19 spin-polarized electrons in a two-dimensional parabolic dot

N = 19 spin-polarized electrons have H = Σ½(pᵢ² + rᵢ²) + ΣV(rᵢⱼ) on ℝ², in oscillator units, with V = 2/r for each of 171 pair distances r. The ratio of the oscillator length to the effective Bohr radius is thus 2. E is the ground-state energy.

Bounds are rounded outwards (lower ones down, upper ones up), and the constants in the Onsager bound in the safe direction. Gaps come from the printed numbers.

Filling shells gives 1 × 1 + 2 × 2 + 3 × 3 + 4 × 4 + 5 × 5 + 4 × 6 = 79 for V = 0, of which 78 is internal. Keeping fractions x of the internal kinetic energy and y of the trap leaves 78√(xy).

Tangent: convexity in r² gives 1/r ≥ 3/(2 × 3.85) − r²/(2 × 3.85³). Over 171 pairs that uses 19 × 2/3.85³ = 0.66589 of the trap, so E ≥ 1 + 78√0.33411 + 513/3.85, at least 179.33.

Pairs: give them 0.1 of the kinetic energy and 0.7 of the trap, as 0.2p²/19 + 0.7r²/38 + 2/r each. Its levels are certified to be at least 0.8171 in odd states. So E ≥ 1 + 78√(0.9 × 0.3) + 171 × 0.8171 ≥ 181.25. Giving them everything, as Hall and Post do, yields 170.73.

Onsager: centre a countercharge 19 on the centre of mass, ρ = 0, with surface density ∝ √(5.05² − ρ²). In the plane its potential is at least 14.25π(1 − ρ²/51.005)/5.05, and its self-energy is 108.3π/5.05. Spreading each electron on a sphere of radius 5.05/√57 costs at most √57/5.05. As field energy is positive, ΣV + 0.695218 × ½Σρᵢ² ≥ 2 × (101.0597 − 28.4054) up to rounding, so E ≥ 1 + 78√0.304782 + 145.3086, at least 189.37.

From above, average the C(6, 4) determinants of least quanta at internal frequency Ω. By relative quanta q, with 1/r in units of √(πΩ/2):
q | pairs | ⟨1/r⟩ | product
1 | 3617/64 | 1/2 | 28.258
3 | 111/2 | 3/8 | 20.813
5 | 1191/32 | 5/16 | 11.631
7 | 35/2 | 35/128 | 4.785
9 | 273/64 | 63/256 | 1.050
The sum is 66.537, so the energy is 1 + 39(Ω + 1/Ω) + 166.784√Ω, and Ω = 0.5 gives E ≤ 216.44.

Relative to the shift 216.44 − 79, the gaps are 27% for the tangent, 26% for pairs and 20% for Onsager, so 189.37 ≤ E ≤ 216.44.

For other N:
N | free | tangent point | tangent bound | radius | Onsager | Ω | upper
9 | 26 | 3.1 | 51.56 | 4.2 | 49.60 | 0.57 | 59.78
18 | 73 | 3.8 | 164.01 | 5 | 172.12 | 0.5 | 197.42
20 | 85 | 3.9 | 195.09 | 5.15 | 207.21 | 0.49 | 236.04
38 | 222 | 4.75 | 564.18 | 6.15 | 638.95 | 0.44 | 703.37